Ising model on the spinel cation lattice, with J₁, J₂, J₄, J₅ and J₅′

The infinite spinel cation lattice has sites (1,1,−3), (3,−1,−1) of type A and (0,0,0), (2,2,0), (2,0,2), (0,2,2) of type B, repeated with periods (4,4,0), (4,0,4) and (0,4,4), with metric R² = x² + y² + z². Each site has a spin σ = ±1, and H = Σ J σᵢσⱼ, counting each pair once, with couplings labelled by symmetry class.

class | R² | example | pairs per site
1 | 8 | (0,0,0) to (2,2,0), B–B | 2
2 | 11 | (−3,1,1) to (0,0,0), A–B | 4
4 | 24 | (0,0,0) to (4,−2,2), B–B | 4
5 | 27 | (5,1,1) to (0,0,0), A–B | 4
5′ | 27 | (3,3,3) to (0,0,0), A–B, Δz = ±3 | 4/3

Bound the ground-state energy per site, E₀, for (J₁, J₂, J₄, J₅, J₅′) = (10, −4, −3, −1, −1), (3, 1, −1, 1, −1), (3, −2, 1, −1, −1), (10, 1, 5, −1, 4) and (6, 3, 1, 1, −1).

With spatial averages C = ⟨σᵢσⱼ⟩, the energy per site is E = 2J₁C₁ + 4J₂C₂ + 4J₄C₄ + 4J₅C₅ + (4/3)J₅′C₅′. An inequality that holds in every state of a small cluster can be averaged over all the cluster's symmetry images. That makes it a linear constraint on these moments in any configuration, periodic or not. Below, a, b, c, … are the values on a cluster's sites, in order, and brackets give the classes of their pairs. Each step adds a constraint that the last optimum violates, and minimizes E again. The steps were picked from a wider search, with the final certificate known.

For (10, −4, −3, −1, −1), E = 20C₁ − 16C₂ − 12C₄ − 4C₅ − (4/3)C₅′. Term by term, E ≥ −160/3 at the moments (C₁, C₂, C₄, C₅, C₅′) = (−1, 1, 1, 1, 1).
On the triangle a (0,0,0), b (−3,1,1), c (0,2,2) [ac in class 1; ab, bc in 2], ⟨(a−b+c)²⟩ = 3 + 2C₁ − 4C₂ ≥ 1, as the sum is odd, so L₁ = 1 + C₁ − 2C₂ ≥ 0. It was −2 at the last optimum; now linear programming gives E ≥ −112/3 at (−1, 0, 1, 1, 1).
On the triangle a (0,0,0), b (2,2,0), c (4,−2,2) [ab in 1; ac, bc in 4], (a+b−c)² ≥ 1 gives L₂ = 1 + C₁ − 2C₄ ≥ 0. It was −2; now E ≥ −76/3 at (−1, 0, 0, 1, 1).
On (0,0,0), (5,1,1), (0,2,2) [ac in 1; ab, bc in 5], (a−b+c)² ≥ 1 gives L₃ = 1 + C₁ − 2C₅ ≥ 0. It was −2; now E ≥ −64/3 at (−1, 0, 0, 0, 1).
On (0,0,0), (2,2,0), (2,0,2) [all pairs in class 1], (a+b+c)² ≥ 1 gives L₄ = 1 + 3C₁ ≥ 0. It was −2; now E ≥ −56/3 at (−1/3, 1/3, 1/3, 1/3, 1).
On (0,0,0), (2,2,0), (−1,−1,3) [ab in 1; ac in 2; bc in 5′], (a+b−c)² ≥ 1 gives L₅ = 1 + C₁ − C₂ − C₅′ ≥ 0. It was −2/3; now E ≥ −160/9 at (−1/3, 1/3, 1/3, 1/3, 1/3).
On a (0,0,0), b (2,2,0), c (−3,1,1), d (2,0,2), e (0,2,2) [ab, ad, ae, bd, be, de in 1; ac, ce in 2; bc, cd in 5], ⟨(a+b−c+d+e)²⟩ = 5 + 12C₁ − 4C₂ − 4C₅ ≥ 1, so L₆ = 1 + 3C₁ − C₂ − C₅ ≥ 0. It was −2/3; now E ≥ −50/3 at (0, 1/2, 1/2, 1/2, 1/2).
The certificate is E + 50/3 = (13/2)L₁ + 6L₂ + (7/6)L₃ + (4/3)L₅ + (5/3)L₆, in which no term is negative. From above, a search of periodic cells suggests σ = +1 only at (4,2,−2), (0,0,0), (−2,4,2), (2,−2,4), with periods (8,0,0), (0,8,0), (0,0,8) (24-site cell). Per cell 24 of 48, 24 of 96, 24 of 96, 24 of 96 and 8 of 32 pairs are antiparallel, which matches the optimum, so E₀ = −50/3.
Relative to the ordering energy (a uniformly random configuration’s energy minus this one’s), 50/3, the gap went 220%, 124%, 52%, 28%, 12%, 6.7%, 0, and dropping one constraint reopens it to 33% (L₁), 39% (L₂), 5.6% (L₃), 4.0% (L₅) or 6.7% (L₆). For general couplings the multipliers are (J₅′ − J₁ − 5J₂ − J₄ − J₅)/2 on L₁, −2J₄ on L₂, (−3J₁ − 3J₂ − 3J₄ − 15J₅ − J₅′)/6 on L₃, −4J₅′/3 on L₅ and (3J₁ + 3J₂ + 3J₄ + 3J₅ + J₅′)/3 on L₆. Varying J₄ alone, the proof holds for −14/3 ≤ J₄ ≤ −2/3. Below −14/3 the structure is beaten by σ = +1 everywhere, with moments (1, 1, 1, 1, 1).

For (3, 1, −1, 1, −1), E = 6C₁ + 4C₂ − 4C₄ + 4C₅ − (4/3)C₅′. With L₁ to L₆, E ≥ −38/3 at (−1/3, −1, 1/3, −1, 1).
On the sites of L₁, (a+b+c)² ≥ 1 gives L₇ = 1 + C₁ + 2C₂ ≥ 0. It was −4/3; now E ≥ −10 at (−1/3, −1/3, 1/3, −1, 1).
On the sites of L₃, (a+b+c)² ≥ 1 gives L₈ = 1 + C₁ + 2C₅ ≥ 0. It was −4/3; now E ≥ −22/3 at (−1/3, −1/3, 1/3, −1/3, 1).
On (2,4,−2), (0,0,0), (5,1,1) [ab in 4; bc in 5; ac in 5′], (b+c−a)² ≥ 1 gives L₉ = 1 − C₄ + C₅ − C₅′ ≥ 0. It was −2/3; now E ≥ −58/9 at (−1/3, −1/3, 1/3, −1/3, 1/3).
On a (0,−2,−2), b (0,0,0), c (2,2,0), d (−3,1,1), e (2,0,2) [ab, bc, be, ce in 1; bd in 2; ac, ae in 4; cd, de in 5; ad in 5′], ⟨(b+c+d+e−a)²⟩ = 5 + 4C₁ + 2C₂ − 4C₄ + 4C₅ − 2C₅′ ≥ 1, so L₁₀ = 2 + 2C₁ + C₂ − 2C₄ + 2C₅ − C₅′ ≥ 0. It was −2/3; now E ≥ −50/9 at (−1/3, −1/3, 1/3, −1/3, −1/3).
On the sites of L₆, ⟨(a+b+c+d+e)²⟩ = 5 + 12C₁ + 4C₂ + 4C₅ ≥ 1, so L₁₁ = 1 + 3C₁ + C₂ + C₅ ≥ 0. It was −2/3; now E ≥ −16/3 at (0, −1/2, 1/2, −1/2, −1/2).
The certificate is E + 16/3 = (2/3)L₂ + (7/6)L₇ + (1/2)L₈ + (4/3)L₁₀ + (1/3)L₁₁. Take σ = −1 only at (4,2,−2), (3,−1,−1), (−1,3,−1), (0,0,0), (5,1,1), (1,5,1), (−2,4,2), (−1,−1,3), (3,3,3), (2,−2,4), (1,1,5), (5,5,5), with periods (8,0,0), (0,8,0), (0,0,8) (24-site cell). Per cell 24 of 48, 72 of 96, 24 of 96, 72 of 96 and 24 of 32 pairs are antiparallel, which matches the optimum, so E₀ = −16/3.
Relative to the ordering energy, 16/3, the gap went 138%, 88%, 38%, 21%, 4.2%, 0, and dropping one constraint reopens it to 8.9% (L₂), 18% (L₇), 4.2% (L₈), 13% (L₁₀) or 4.2% (L₁₁). For general couplings the multipliers are (4J₅′ − 6J₄)/3 on L₂, (15J₂ + 3J₅ + 5J₅′ − 3J₁ − 3J₄)/6 on L₇, (J₂ + 5J₅ + 3J₅′ − J₁ − J₄)/2 on L₈, −4J₅′/3 on L₁₀ and (3J₁ − 3J₂ + 3J₄ − 3J₅ − J₅′)/3 on L₁₁. Varying J₄ alone, the proof holds for −4/3 ≤ J₄ ≤ −2/3. Below −4/3 the structure is beaten by σ = +1 on type A and σ = −1 on type B, with moments (1, −1, 1, −1, −1).

For (3, −2, 1, −1, −1), E = 6C₁ − 8C₂ + 4C₄ − 4C₅ − (4/3)C₅′. With L₁ to L₁₁, E ≥ −34/3 at (1, 1, −1, 1, 1).
On (0,0,0), (−3,1,1), (−2,4,2) [ab, bc in 2; ac in 4], (a−b+c)² ≥ 1 gives L₁₂ = 1 − 2C₂ + C₄ ≥ 0. It was −2; now E ≥ −118/15 at (−1/5, 0, −1, 2/5, 4/5).
On (0,0,0), (5,1,1), (4,−2,2) [bc in 2; ac in 4; ab in 5], (a−b+c)² ≥ 1 gives L₁₃ = 1 − C₂ + C₄ − C₅ ≥ 0. It was −2/5; now E ≥ −62/9 at (−1/3, 0, −1, 0, 2/3).
On the sites of L₉, (a+b−c)² ≥ 1 gives L₁₄ = 1 + C₄ − C₅ − C₅′ ≥ 0. It was −2/3; now E ≥ −20/3 at (0, 1/2, 0, 1/2, 1/2).
The certificate is E + 20/3 = (1/2)L₁ + (1/2)L₃ + (5/3)L₆ + (8/3)L₁₂ + (4/3)L₁₄. Take σ = +1 only where x + y − z ≡ 4 mod 8 (6-site cell). Per cell 6 of 12, 6 of 24, 12 of 24, 6 of 24 and 2 of 8 pairs are antiparallel, which matches the optimum, so E₀ = −20/3.
Relative to the ordering energy, 20/3, the gap went 70%, 18%, 3.3%, 0, and dropping one constraint reopens it to 17% (L₆), 17% (L₁₂) or 3.3% (L₁₄). Dropping just L₁ or L₃ costs nothing. As C₄ = −(5/4)L₁ − (1/4)L₃ + (1/2)L₆ + L₁₂, any configuration within ε of E₀ has −(5/2)ε ≤ C₄ ≤ (3/8)ε.

For (10, 1, 5, −1, 4), E = 20C₁ + 4C₂ + 20C₄ − 4C₅ + (16/3)C₅′. With L₁ to L₁₄, E ≥ −104/3 at (−1/3, −1/3, −1, 1/3, −1).
On (−4,2,−2), (0,0,0), (−2,4,2) [all pairs in class 4], (a+b+c)² ≥ 1 gives L₁₅ = 1 + 3C₄ ≥ 0. It was −2; now E ≥ −64/3 at (−1/3, −1/3, −1/3, 1/3, −1).
On the sites of L₅, (a+b+c)² ≥ 1 gives L₁₆ = 1 + C₁ + C₂ + C₅′ ≥ 0. It was −2/3; now E ≥ −160/9 at (−1/3, −1/3, −1/3, 1/3, −1/3).
On a (3,−1,−1), b (0,0,0), c (2,2,0), d (2,0,2), e (0,2,2) [bc, bd, be, cd, ce, de in 1; ab, ac, ad in 2; ae in 5′], ⟨(a+b+c+d+e)²⟩ = 5 + 12C₁ + 6C₂ + 2C₅′ ≥ 1, so L₁₇ = 2 + 6C₁ + 3C₂ + C₅′ ≥ 0. It was −4/3; now E ≥ −248/15 at (−1/5, 0, −1/3, 2/5, −4/5).
On a (0,−2,−2), b (−2,0,−2), c (−2,−2,0), d (0,0,0), e (2,2,0), f (−3,1,1), g (2,0,2), k (0,2,2), add these lines, whose means follow the arrows:
  ab + ac + ad + bc + bd + cd + de + dg + dk + eg + ek + gk → 12C₁
  −3fk → −3C₂
  ae + ag + be + bk + cg + ck → 6C₄
  3af → 3C₅′
  bg + ce − 2ak → 0, in a further class 6″, with R² = 32
Over 2⁸ states the least sum is −6, so L₁₈ = 2 + 4C₁ − C₂ + 2C₄ + C₅′ ≥ 0. It was −4/15; now E ≥ −16 at (−1/6, −1/12, −1/3, 5/12, −3/4).
The certificate is E + 16 = 2L₃ + (16/3)L₁₅ + 2L₁₆ + (4/3)L₁₇ + 2L₁₈. Take σ = −1 only at (3,3,−5), (−2,2,−4), (0,4,−4), (1,1,−3), (2,2,0), (1,5,1), (2,0,2), (0,2,2), (0,−2,6), (−2,0,6), (−1,3,7), (2,2,8), with periods (4,4,0), (4,−4,0), (0,0,16) (24-site cell). Per cell 28 of 48, 52 of 96, 64 of 96, 28 of 96 and 28 of 32 pairs are antiparallel, which matches the optimum, so E₀ = −16.
Relative to the ordering energy, 16, the gap went 117%, 33%, 11%, 3.3%, 0, and dropping one constraint reopens it to 5.6% (L₃), 67% (L₁₅), 2.8% (L₁₆), 11% (L₁₇) or 3.3% (L₁₈). The simpler choice of σ = +1 only where y ≡ 2 mod 4 (6-site cell) has moments (−1/3, 0, −1/3, 0, 0), so the certificate's nonzero terms are L₃ = 2/3 and L₁₆ = 2/3, and it lies 2·(2/3) + 2·(2/3) = 8/3 above the lower bound.

For (6, 3, 1, 1, −1), E = 12C₁ + 12C₂ + 4C₄ + 4C₅ − (4/3)C₅′. With L₁ to L₁₈, E ≥ −94/9 at (0, −1/2, −1/3, −1/2, 5/6).
On a (0,−2,−2), b (3,−1,−1), c (0,0,0), d (2,2,0), e (2,0,2) [ac, cd, ce, de in 1; ab, bc, bd, be in 2; ad, ae in 4], ⟨(a+b+c+d+e)²⟩ = 5 + 8C₁ + 8C₂ + 4C₄ ≥ 1, so L₁₉ = 1 + 2C₁ + 2C₂ + C₄ ≥ 0. It was −1/3; now E ≥ −80/9 at (1/3, −2/3, −1/3, −2/3, 2/3).
On the sites of L₅, (a−b+c)² ≥ 1 gives L₂₀ = 1 − C₁ + C₂ − C₅′ ≥ 0. It was −2/3; now E ≥ −26/3 at (0, −1/2, 0, −1/2, 1/2).
On a (−2,0,−2), b (−1,3,−1), c (−2,−2,0), d (0,0,0), e (2,2,0), f (−3,1,1), g (2,0,2), k (0,2,2), add:
  ac + ad + cd + de + dk + ek → 6C₁
  2ab + af + bd + be + bk + cf + df + fk → 9C₂
  ae + ak + ck → 3C₄
  bc + ef + fg → 3C₅
  −2bg → −2C₅′
  ce − ag → 0, in class 6″
Over 2⁸ states the least sum is −5, so L₂₁ = 5 + 6C₁ + 9C₂ + 3C₄ + 3C₅ − 2C₅′ ≥ 0. It was −2; now E ≥ −22/3 at (0, −1/2, 0, −1/2, −1/2).
The certificate is E + 22/3 = (1/2)L₇ + (1/2)L₈ + L₁₁ + 2L₁₉ + (2/3)L₂₁. Take σ = −1 only where x − y + z ≡ 3, 4, 5 mod 8 (6-site cell). Per cell 6 of 12, 18 of 24, 12 of 24, 18 of 24 and 6 of 8 pairs are antiparallel, which matches the optimum, so E₀ = −22/3.
Relative to the ordering energy, 22/3, the gap went 42%, 21%, 18%, 0, and dropping one constraint reopens it to 1.0% (L₈), 3.0% (L₁₁), 3.9% (L₁₉) or 18% (L₂₁). Dropping just L₇ costs nothing. As C₄ = −(3/4)L₇ + (1/4)L₈ − (1/2)L₁₁ + L₁₉, any configuration within ε of E₀ has −(3/2)ε ≤ C₄ ≤ (1/2)ε.

The searches whose results were kept took 0.3 s, with candidate clusters and inequalities already listed.